The magnetization curve of the spin-½ Heisenberg J₁–J₃ chain

Each site n ∈ ℤ has a spin Sₙ of length ½ (ħ = 1), and

H = H₀ − h Sᶻ_total, with H₀ = Σₙ [−Sₙ·Sₙ₊₁ + 0.5 Sₙ·Sₙ₊₃].

Bound M, the ground state's Sᶻ per site, for h ≥ 0.

Bounds on energies, M and h are rounded outwards (lower ones down, upper ones up). Widths come from the printed bounds.

Let e(h) be the ground-state energy per site. At h = 0.55, the translates of

K = −0.22 S₁·S₂ − 0.28 S₂·S₃ − 0.28 S₃·S₄ − 0.22 S₄·S₅ + 0.25 S₁·S₄ + 0.25 S₂·S₅ − 0.14 Sᶻ₁ − 0.14 Sᶻ₂ + 0.01 Sᶻ₃ − 0.14 Sᶻ₄ − 0.14 Sᶻ₅

add up to H. The lowest sectors of K begin at −0.459 for total Sᶻ = −½ (10 states), −0.4622 for ½ (10), −0.450 for 3/2 (5) and −0.4 for 5/2 (1). So e(0.55) ≥ −0.463.

Below, L ≤ e comes in the same way from clusters of up to eleven spins, with optimized weights. These are separate certificates, which are not printed, and L(0.55) = −0.4092 improves on the bound from K. A matrix-product state with ⟨H₀⟩ ≤ ε and magnetization m (both rounded safely) gives e ≤ U = ε − hm, rounded up. Reversing all spins shows that M ≥ 0 for h > 0. A ground state at h is a trial state at h′, so (h′ − h)M ≤ U(h) − L(h′), and the best h′ on each side gives the last column. A cluster certificate proves M = 0.5 for h > 0.602.

h | ε | m | U | L | proved M
0 | −0.3288 | 0 | −0.3288 | −0.353 | within ±0.13
0.05 | −0.3283 | 0.0177 | −0.3291 | −0.354 | 0 to 0.15
0.1 | −0.3269 | 0.0366 | −0.3305 | −0.355 | 0 to 0.17
0.15 | −0.3243 | 0.0571 | −0.3328 | −0.356 | 0 to 0.19
0.2 | −0.3206 | 0.0783 | −0.3362 | −0.359 | 0 to 0.21
0.25 | −0.3156 | 0.1007 | −0.3407 | −0.362 | 0 to 0.23
0.3 | −0.3089 | 0.1248 | −0.3463 | −0.366 | 0 to 0.26
0.35 | −0.3001 | 0.1519 | −0.3532 | −0.372 | 0.0005 to 0.28
0.4 | −0.2884 | 0.1832 | −0.3616 | −0.379 | 0.02 to 0.32
0.45 | −0.272 | 0.2217 | −0.3717 | −0.388 | 0.05 to 0.36
0.5 | −0.2464 | 0.2753 | −0.384 | −0.398 | 0.09 to 0.42
0.55 | −0.1625 | 0.4336 | −0.4009 | −0.4092 | 0.14 to 0.49
0.6 | −0.12499 | 0.5 | −0.42499 | −0.42501 | 0.31 to 0.5
0.65 | −0.125 | 0.5 | −0.45 | −0.45 | 0.5

The trial magnetization rises at every step of this grid until it saturates.

At h = 0.3, the rows 0 and 0.55 give (−0.353 + 0.3463)/0.3 ≤ M ≤ (−0.3463 + 0.4092)/0.25. That interval depends on the cluster as follows. The row S₁…S₅ beats the −0.463 of K on the same cluster, because K has simple weights in place of the optimal ones.

cluster | L(0) | L(0.55) | M(0.3) | width, as a part of saturation | time
S₁…S₄ | −0.47501 | −0.488 | 0 to 0.5 | 100% | 0.05 s
S₁…S₅ | −0.459 | −0.461 | 0 to 0.46 | 92% | 0.06 s
S₁…S₆ | −0.459 | −0.459 | 0 to 0.46 | 92% | 0.08 s
S₁…S₇ | −0.373 | −0.426 | 0 to 0.32 | 64% | 0.1 s
S₁…S₈ | −0.365 | −0.42 | 0 to 0.30 | 60% | 0.5 s
S₁…S₉ | −0.359 | −0.419 | 0 to 0.30 | 60% | 1 s
S₁…S₁₀ | −0.357 | −0.412 | 0 to 0.27 | 54% | 2 s
up to 11 spins | −0.353 | −0.4092 | 0 to 0.26 | 52% | 5 s

The rounded table can't prove an exactly flat plateau, but it limits how wide one can be. A state of magnetization M has ⟨H₀⟩ ≥ L + hM for every row of the first table. To be a ground state it must lie at or below every trial energy, which is possible only between the fields listed here for chosen values of M.

M | ⟨H₀⟩ ≥ | lowest h | highest h
0 | −0.353 | 0 | (−0.3001 + 0.353)/0.1519 ≤ 0.35
1/6 | −0.31234 | (−0.31234 + 0.3269)/(1/6 − 0.0366) ≥ 0.11 | (−0.1625 + 0.31234)/(0.4336 − 1/6) ≤ 0.57
1/4 | −0.2717 | (−0.2717 + 0.3089)/(0.25 − 0.1248) ≥ 0.29 | (−0.125 + 0.2717)/(0.5 − 0.25) ≤ 0.59